Grand potential of free fermions on a two-dimensional net with coordination 4 and 5 at T = 1/2

The infinite net has sites A, B, C and D in each cell (r₁,r₂). The bonds are A–B, A–C, A–C(1,0), A–C(0,−1), A–D(1,−1), B–D, B–D(1,0), B–D(0,−1), C–D and their translates, where a bare letter means cell 0. Spinless fermions hop with the one-particle matrix h, whose elements are −1 on every bond, at zero chemical potential. With Boltzmann's constant 1, bound W = −T ln 2 − Ω, where Ω is the grand potential per site.

Bounds are rounded outwards (lower ones down, upper ones up), and the gaps between them come from the printed numbers.

Over h's eigenvalues ε, Ω = ⟨ε⟩/2 − T⟨ln 2cosh(ε/2T)⟩. So W is the mean of g(x) = (1/2) ln cosh(√x) over the spectrum of x = h². As a sum of T ln(1 + x/ν²) over Matsubara frequencies ν, g has derivatives of alternating sign. The largest absolute row sum of h is 5, so x ≤ 25.

Summing the squares in a row of hᵏ gives the diagonal of h²ᵏ.
At A and D, h²: 5×1² = 5; h⁴: 5² + 3×2² + 10×1² = 47; h⁶: 11² + 4×9² + 6×3² + 15×2² + 6×1² = 565; h⁸: 47² + 3×28² + 6×17² + 4×15² + 3×8² + 18×4² + 21×2² + 6×1² = 7765.
At B and C, h²: 4×1² = 4; h⁴: 4² + 3×2² + 10×1² = 38; h⁶: 11² + 3×9² + 6×3² + 6×2² + 16×1² = 458; h⁸: 38² + 3×26² + 10×15² + 3×8² + 18×4² + 18×2² + 6×1² = 6280.

For k = 0, 1, …, the moments mₖ = ⟨xᵏ⟩ begin 1, 9/2, 85/2, 1023/2, 14045/2, 210429/2, 3357463/2, 56134899/2. The means of (25 − x)xᵏ begin 41/2, 70, 551, 5765, 70348, 951631.

A Gauss, Radau or Lobatto rule replaces the spectrum by a few weighted nodes with the same moments up to order K, fixing none, one or both ends of x's range as nodes. The others are the roots of a polynomial that is orthogonal under the weight which vanishes at those ends. The rule integrates a Hermite interpolant of g, whose remainder has one sign, so rules with a node at 0 give lower bounds and the others upper bounds.
K = 1: Lobatto gives (41/50) g(0) + (9/50) g(25), so W ≥ 0.387.
   Gauss gives g(9/2), so W ≤ 0.722.
K = 2: Radau gives (89/170) g(0) + (81/170) g(85/9), so W ≥ 0.567.
   Radau gives 0.9497 g(140/41) + (89/1770) g(25) ≈ 0.5600 + 0.1083, so W ≤ 0.669.
K = 3: Lobatto gives 0.4643 g(0) + 0.5192 g(551/70) + 0.01653 g(25) ≈ 0 + 0.5493 + 0.0356, so W ≥ 0.584.
   Gauss, from the roots of 89x² − 1281x + 1982, gives 0.7482 g(1.763) + 0.2518 g(12.63) ≈ 0.2628 + 0.3603, so W ≤ 0.624.
K = 4: Radau, from the roots of 991x² − 19725x + 73648, gives 0.3666 g(0) + 0.4980 g(4.979) + 0.1354 g(14.92) ≈ 0 + 0.3859 + 0.2146, so W ≥ 0.600.
   Radau, from the roots of 12791x² − 159225x + 199898, gives 0.6886 g(1.417) + 0.3050 g(11.03) + 0.006408 g(25) ≈ 0.202 + 0.401 + 0.014, so W ≤ 0.617.
K = 5: Lobatto, from the roots of 99949x² − 1747845x + 5526523, gives 0.3331 g(0) + 0.48177 g(4.1438) + 0.18235 g(13.344) + 0.002815 g(25) ≈ 0 + 0.32746 + 0.26992 + 0.00606, so W ≥ 0.6034.
   Gauss, from the roots of 18002x³ − 460687x² + 2811329x − 2279806, gives 0.58420 g(0.95473) + 0.3429 g(7.949) + 0.072904 g(16.687) ≈ 0.12165 + 0.36515 + 0.12365, so W ≤ 0.6105.

Gaps are relative to the last row's midpoint, W ≈ 0.607, and some odd K are skipped.
K | W ≥ | W ≤ | gap/W
6 | 0.6061 | 0.6093 | 0.53%
7 | 0.6066 | 0.6081 | 0.25%
8 | 0.60721 | 0.60784 | 0.10%
10 | 0.60738 | 0.60753 | 0.025%
12 | 0.607428 | 0.607457 | 0.0048%
14 | 0.6074364 | 0.6074428 | 0.0011%
16 | 0.6074382 | 0.6074398 | 0.00026%
18 | 0.60743871 | 0.60743904 | 5.4×10⁻⁵%
These rules and 20 exact moments took 0.2 s. The high-temperature series begins 9/8 − 85/48 + 341/60 − 47753/2016 ≈ −18.65, with growing terms. At K = 8, knowing only x ≤ 50 gives W ≤ 0.60795, and having no ceiling W ≤ 0.60805, which multiply the gap by 1.2 and 1.3.

Now reverse the hopping's sign on the B–D(1,0) bonds.
At A and D, h²: 5×1² = 5; h⁴: 5² + 2×2² + 10×1² = 43; h⁶: 4×9² + 7² + 2×3² + 9×2² + 10×1² = 437.
At B and C, h²: 4×1² = 4; h⁴: 4² + 2×2² + 10×1² = 34; h⁶: 3×9² + 7² + 2×3² + 4×2² + 20×1² = 346.
The moments become 1, 9/2, 77/2, 783/2, 8621/2, 99789/2, …, first differing at m₂. With the same K for both models, it takes K = 5 to prove that this lowers Ω, by W ≥ 0.6156 against the old bound, W ≤ 0.6105.